Uncertainty principles compared for a linear-plus-cubic potential in three dimensions

(a) A particle in three dimensions has H = −∇² + V with V = r³/4 + 2r (ħ²/2m = 1). E₀ is its lowest energy. Find which inequalities for the kinetic energy T bound E₀, and how well.
(b) E₀ is its lowest energy with angular momentum ℓ = 2. The rest is as in (a).
(c) E₀ is its lowest energy with angular momentum ℓ = 3. The rest is as in (a).

Bounds are rounded outwards (lower ones down, upper ones up). Gaps and percentages come from the rounded numbers as printed.

(a) The ground state has no node, so work among radial states. Here ∇²ψ = ψ″ + 2ψ′/r, with weight r².

The radial field r^q has divergence (q + 2)r^(q − 1), so Cauchy–Schwarz gives 4T⟨r^(2q)⟩ ≥ (q + 2)²⟨r^(q − 1)⟩². The power means ⟨r^k⟩^(1/k) grow with k.

Hardy, q = −1. T ≥ (1/4)⟨1/r²⟩, so H ≥ U = r³/4 + 2r + 1/(4r²), and
  r²(U − 29/15) = r⁵/4 + 2r³ − 29r²/15 + 1/4 = (r − 3/5)²(r³/4 + 3r²/10 + 227r/100 + 256/375) + r/500 + 53/12500 ≥ 0
gives E₀ ≥ 29/15 > 1.9333.

Coulomb, q = 0. With s = 1/⟨1/r⟩, T ≥ 1/s², while ⟨r³⟩ ≥ s³ and ⟨r⟩ ≥ s. So ⟨H⟩ ≥ F = s³/4 + 2s + 1/s², and
  s²(F − 19/6) = s⁵/4 + 2s³ − 19s²/6 + 1 = (s − 11/12)²(s³/4 + 11s²/24 + 3456s/1331 + 144/121) + 8603s³/255552 + 7717s²/418176 ≥ 0
gives E₀ ≥ 19/6 > 3.1666.

Intermediate, q = 1/2. With s = ⟨r⟩, ⟨1/√r⟩² ≥ 1/s and T ≥ 25/(16s²), while ⟨r³⟩ ≥ s³ and ⟨r⟩ = s. So ⟨H⟩ ≥ F = s³/4 + 2s + 25/(16s²), and
  s²(F − 15/4) = s⁵/4 + 2s³ − 15s²/4 + 25/16 = (s − 1)²(s³/4 + s²/2 + 11s/4 + 1) + (1/4)(s − 3/2)² ≥ 0
gives E₀ ≥ 15/4 = 3.75.

Heisenberg, q = 1. With s = √⟨r²⟩, T ≥ 9/(4s²). But ⟨r⟩ ≤ s points the wrong way for 2r, so the minimum of s³/4 + 2s + 9/(4s²), about 4.381, is not shown to be a bound. Numerically it lies above E₀.

Upper bound. The mean energy of any trial state is at least E₀. The state ψ = e^(−a²r²/2) has ⟨rⁿ⁺²⟩/⟨rⁿ⟩ = (n + 3)/(2a²) and ⟨r⟩ = 2/(√π·a), and kinetic energy 3a²/2. So ⟨H⟩ = 3a²/2 + 1/(√π·a³) + 4/(√π·a), which has a minimum near a = 1.07, and a = 11/10 gives E₀ ≤ 363/200 + 1000/(1331√π) + 40/(11√π) < 4.2905.

So 3.7500 ≤ E₀ ≤ 4.2905, a gap of 13% of the zero-point energy. Numerically (uncertified) E₀ ≈ 4.28584. On the same scale the lower bounds 1.9333, 3.1666 and 3.7500 miss it by 55%, 26% and 13%, and the upper by 0.11%.

(b) Writing ψ = r²Yf(r), with Y a spherical harmonic, makes f a radial function in 7 dimensions, with ∇²f = f″ + 6f′/r and weight r⁶.

The radial field r^q has divergence (q + 6)r^(q − 1), so Cauchy–Schwarz gives 4T⟨r^(2q)⟩ ≥ (q + 6)²⟨r^(q − 1)⟩².

Hardy, q = −1. T ≥ (25/4)⟨1/r²⟩, so H ≥ U = r³/4 + 2r + 25/(4r²), and
  r²(U − 33/5) = r⁵/4 + 2r³ − 33r²/5 + 25/4 = (r − 3/2)²(r³/4 + 3r²/4 + 59r/16 + 111/40) + 9r/320 + 1/160 ≥ 0
gives E₀ ≥ 33/5 = 6.6.

Coulomb, q = 0. With s = 1/⟨1/r⟩, T ≥ 9/s², while ⟨r³⟩ ≥ s³ and ⟨r⟩ ≥ s. So ⟨H⟩ ≥ F = s³/4 + 2s + 9/s², and
  s²(F − 23/3) = s⁵/4 + 2s³ − 23s²/3 + 9 = s(s − 5/3)²(s²/4 + 5s/6 + 49/12) + (98/27)(s − 25/16)² + 479/3456 ≥ 0
gives E₀ ≥ 23/3 > 7.666.

Intermediate, q = 1/2. With s = ⟨r⟩, ⟨1/√r⟩² ≥ 1/s and T ≥ 169/(16s²), while ⟨r³⟩ ≥ s³ and ⟨r⟩ = s. So ⟨H⟩ ≥ F = s³/4 + 2s + 169/(16s²), and
  s²(F − 33/4) = s⁵/4 + 2s³ − 33s²/4 + 169/16 = s(s − 5/3)²(s²/4 + 5s/6 + 49/12) + (329/108)(s − 175/94)² + 43/10152 ≥ 0
gives E₀ ≥ 33/4 = 8.25.

Heisenberg, q = 1. With s = √⟨r²⟩, T ≥ 49/(4s²). But ⟨r⟩ ≤ s points the wrong way for 2r, so the minimum of s³/4 + 2s + 49/(4s²), about 8.836, is not shown to be a bound.

Upper bound. The state f = e^(−a²r²/2) has ⟨rⁿ⁺²⟩/⟨rⁿ⟩ = (n + 7)/(2a²) and ⟨r⟩ = 16/(5√π·a), and kinetic energy 7a²/2. So ⟨H⟩ = 7a²/2 + 16/(5√π·a³) + 32/(5√π·a), which has a minimum near a = 1.06, and a = 16/15 gives E₀ ≤ 896/225 + 675/(256√π) + 6/√π < 8.855.

So 8.250 ≤ E₀ ≤ 8.855, a gap of 6.8% of the height above the bottom of the well. Numerically (uncertified) E₀ ≈ 8.8544. On the same scale the lower bounds 6.600, 7.666 and 8.250 miss it by 25%, 13% and 6.8%, and the upper by 0.0068%.

(c) Writing ψ = r³Yf(r), with Y a spherical harmonic, makes f a radial function in 9 dimensions, with ∇²f = f″ + 8f′/r and weight r⁸.

The radial field r^q has divergence (q + 8)r^(q − 1), so Cauchy–Schwarz gives 4T⟨r^(2q)⟩ ≥ (q + 8)²⟨r^(q − 1)⟩².

Hardy, q = −1. T ≥ (49/4)⟨1/r²⟩, so H ≥ U = r³/4 + 2r + 49/(4r²), and
  r²(U − 141/16) = r⁵/4 + 2r³ − 141r²/16 + 49/4 = (r − 7/4)²(r³/4 + 7r²/8 + 275r/64 + 13543/7168) + (11881/7168)(r − 861/436)² ≥ 0
gives E₀ ≥ 141/16 = 8.8125.

Coulomb, q = 0. With s = 1/⟨1/r⟩, T ≥ 16/s², while ⟨r³⟩ ≥ s³ and ⟨r⟩ ≥ s. So ⟨H⟩ ≥ F = s³/4 + 2s + 16/s², and
  s²(F − 79/8) = s⁵/4 + 2s³ − 79s²/8 + 16 = s(s − 11/6)²(s²/4 + 11s/12 + 217/48) + (391/108)(s − 21/10)² + 91s/8640 + 41/1200 ≥ 0
gives E₀ ≥ 79/8 = 9.875.

Intermediate, q = 1/2. With s = ⟨r⟩, ⟨1/√r⟩² ≥ 1/s and T ≥ 289/(16s²), while ⟨r³⟩ ≥ s³ and ⟨r⟩ = s. So ⟨H⟩ ≥ F = s³/4 + 2s + 289/(16s²), and
  s²(F − 52/5) = s⁵/4 + 2s³ − 52s²/5 + 289/16 = s(s − 2)²(s²/4 + s + 5) + (28/5)(s − 25/14)² + 23/112 ≥ 0
gives E₀ ≥ 52/5 = 10.4.

Heisenberg, q = 1. With s = √⟨r²⟩, T ≥ 81/(4s²). But ⟨r⟩ ≤ s points the wrong way for 2r, so the minimum of s³/4 + 2s + 81/(4s²), about 11.06, is not shown to be a bound.

Upper bound. The state f = e^(−a²r²/2) has ⟨rⁿ⁺²⟩/⟨rⁿ⟩ = (n + 9)/(2a²) and ⟨r⟩ = 128/(35√π·a), and kinetic energy 9a²/2. So ⟨H⟩ = 9a²/2 + 32/(7√π·a³) + 256/(35√π·a), which has a minimum near a = 1.07, and a = 13/12 gives E₀ ≤ 169/32 + 55296/(15379√π) + 3072/(455√π) < 11.1191.

So 10.4000 ≤ E₀ ≤ 11.1191, a gap of 6.5% of the height above the bottom of the well. Numerically (uncertified) E₀ ≈ 11.11302. On the same scale the lower bounds 8.8125, 9.8750 and 10.4000 miss it by 21%, 11% and 6.4%, and the upper by 0.055%.